Error bounds on the N3–C4 spin correlation in formaldazine

Formaldazine, C₂H₄N₂, is the planar all-trans zigzag CH₂–N–N–CH₂, numbered 1 to 4 in that order. Its chain bonds lie in the yz plane at ±30° to +y, with the even atoms towards +z, and all its angles are 120°. Its bonds, and their symmetric copies, are C1–N2 = 1.27, N2–N3 = 1.37 and C–H = 1.09 Å. Ĥ is the Coulomb Hamiltonian of 4 π electrons (26 more are frozen) in 4 orbitals: π₁² π₂² of Hartree–Fock (RHF) in cc-pVDZ, and the 2 virtual π combinations closest to the STO-3G space. Its rounded integrals define a finite-basis problem, not the continuum one. Energies are in mEh, with totals counted from E(RHF) = −186.895 Eh. The Fock levels are π₁ −539 (36% each on N2 and N3), π₂ −380 (29% each on C1 and C4), π₃ 194 (36% each on C1 and C4) and π₄ 332 (29% each on N2 and N3). Percentages are uncertified weights of orbitals on atoms and, below, of vectors in excitations i → a of the RHF determinant (only the largest are listed).

ψ is the lowest of 12 ¹Ag states (in C₂h), and A is the N3–C4 spin correlation, the scalar product of the π spins on the two atoms, averaged over its C₂h images. Operators are projected on these states. Atomic orbitals are the valence STO-3G functions, projected on the active orbitals and Löwdin-orthogonalized. Enclose ⟨A⟩ in ψ from the means E, a and standard deviations σ, Δ of Ĥ, A in trial states φ: the normalized Møller–Plesset wavefunctions through a given order. A sharp floor under the second level may be used. Bounds are rounded outwards. Widths are taken from the printed bounds; other table entries, intermediate steps and diagnostics use unrounded values.

As an exception, ratios quoted in the text come from the printed numbers. Bounds on sin θ and the margin after ± are rounded up, and the worst-case cos θ down.

On the ¹Ag states, verified factorizations give A₋ = −0.75 ≤ A ≤ A₊ = 0.25. The determinant's Δ² = 0.275² is 45% π₁ π₂ → π₃ π₄, 15% π₁ → π₃ and 11% π₂² → π₄², and its σ² = 214² is 42% π₁ π₂ → π₃ π₄, 17% π₂² → π₃² and 16% π₂² → π₄². The second ¹Ag level (26% π₂² → π₃²), rounded down, is β = 306. A verified Cholesky factorization of Ĥ − β plus a rank-one term proves that only ψ lies below it (this step needs the whole matrix, and is not timed below).

Write ψ = φ cos θ + χ sin θ, with χ ⊥ φ. Any admixture of levels above β adds to the spread of φ's energy, so (Temple, Eckart) tan θ ≤ σ/(β − E), which for order 1 is 98.92/(306 + 46.4): at worst, sin θ = 0.2703 and cos θ = 0.9627. If B ⪰ 0 has mean b in φ, Cauchy–Schwarz gives ⟨B⟩ ≥ ⟨ψ|B|φ⟩²/b ≥ (b cos θ − Δ sin θ)²/b for a positive bracket (Weinhold). Here a = −0.408 and Δ = 0.2775. For B = A + 0.75 the bracket is 0.342×0.9627 − 0.2775×0.2703 = 0.254, so ⟨A⟩ ≥ −0.75 + 0.254²/0.342 ≈ −0.57. For B = 0.25 − A the bracket is 0.658×0.9627 − 0.2775×0.2703 = 0.558, so ⟨A⟩ ≤ 0.25 − 0.558²/0.658 ≈ −0.22. Without Δ, the bound a ± (A₊ − A₋) sin θ = −0.408 ± 0.271 is 1.5 times as wide.

The same steps for each trial state, with the milliseconds taken to find it, give:
φ | dimension | ms | E | σ | a | Δ | sin θ ≤ | lower | upper
RHF | 1 | <0.1 | 0.0 | 214 | −0.335 | 0.275 | 0.574 | −0.68 | 0.08
order 1 | 9 | 0.3 | −46.4 | 98.9 | −0.408 | 0.278 | 0.271 | −0.57 | −0.22
order 2 | 12 | 0.3 | −56.4 | 49.3 | −0.444 | 0.276 | 0.135 | −0.52 | −0.35
order 3 | 12 | 0.4 | −58.7 | 25.4 | −0.461 | 0.275 | 0.0696 | −0.500 | −0.419
order 4 | 12 | 0.5 | −59.3 | 13.0 | −0.469 | 0.275 | 0.0357 | −0.489 | −0.448
order 6 | 12 | 0.6 | −59.5 | 3.12 | −0.4732 | 0.276 | 0.00853 | −0.4779 | −0.4684
order 8 | 12 | 0.8 | −59.5 | 0.650 | −0.4736 | 0.276 | 0.00178 | −0.4747 | −0.4726

The RHF value, −0.33529, is first excluded by order 2, and order 8 proves that correlation in this space lowers ⟨A⟩ by 0.1373 to 0.1395. ⟨A⟩ is negative, as order 1 is the first to prove. Since separable states of two orbitals cannot go below −1/4, these two are entangled. The width at order 8 is 1.5% of 0.138, the distance from RHF's −0.335 to the uncertified true −0.473.

Diagonalization (uncertified) gives E₀ = −59.47 and ⟨A⟩ = −0.47343, and locates the slack. For some of the trial states, the table compares the bound on sin θ that an exact E₀ would allow with the true value, and then shows what the error χ is made of and how much it changes ⟨A⟩:
φ | E − E₀ | Eckart's √((E − E₀)/(β − E₀)) | true sin θ | χ | unsigned cosine of χ and (A − a)φ | linear term, sin 2θ ⟨χ, Aφ⟩ | ⟨A⟩ − a
order 1 | 13 | 0.19 | 0.13 | 86% doubles | 0.88 | −0.065 | −0.065
order 2 | 3.1 | 0.092 | 0.065 | 74% doubles | 0.83 | −0.030 | −0.030
order 3 | 0.73 | 0.045 | 0.031 | 65% doubles | 0.74 | −0.013 | −0.013
order 4 | 0.17 | 0.022 | 0.015 | 58% doubles | 0.60 | −0.0049 | −0.0048
order 6 | 0.0090 | 0.0050 | 0.0035 | 54% doubles | 0.12 | −0.00024 | −0.00023

At order 2, the bound on sin θ is 2.1 times the truth: it allows for an error only 365 above E₀, while the root-mean-square excitation is 756.

With order 8's sin θ ≤ 0.00178, the same quantity at some other places (* averaged over equivalent places) is bounded too:
place | range | RHF | a | Δ | lower | upper
N2–N3 | [−0.75, 0.25] | −0.0333 | −0.0556 | 0.330 | −0.0568 | −0.0544
C1–N3* | [−0.75, 0.25] | −0.0006 | 0.0308 | 0.255 | 0.0298 | 0.0317
C1–C4 | [−0.75, 0.25] | −0.0333 | −0.0694 | 0.343 | −0.0707 | −0.0681

This proves the order N3–C4 < C1–C4 < N2–N3 < C1–N3.

Varying N2–N3, with new orbitals, order 8 gives:
N2–N3 | β − E | σ | sin θ ≤ | range | a | Δ | lower | upper
1.20 Å | 337 | 0.909 | 0.00270 | [−0.75, 0.25] | −0.4242 | 0.306 | −0.4259 | −0.4225
1.37 Å | 365 | 0.650 | 0.00178 | [−0.75, 0.25] | −0.4736 | 0.276 | −0.4747 | −0.4726
1.50 Å | 389 | 0.569 | 0.00147 | [−0.75, 0.25] | −0.4925 | 0.263 | −0.4933 | −0.4917
1.60 Å | 405 | 0.542 | 0.00135 | [−0.75, 0.25] | −0.5011 | 0.257 | −0.5019 | −0.5004

So ⟨A⟩ falls at each step from 1.20 Å to 1.60 Å.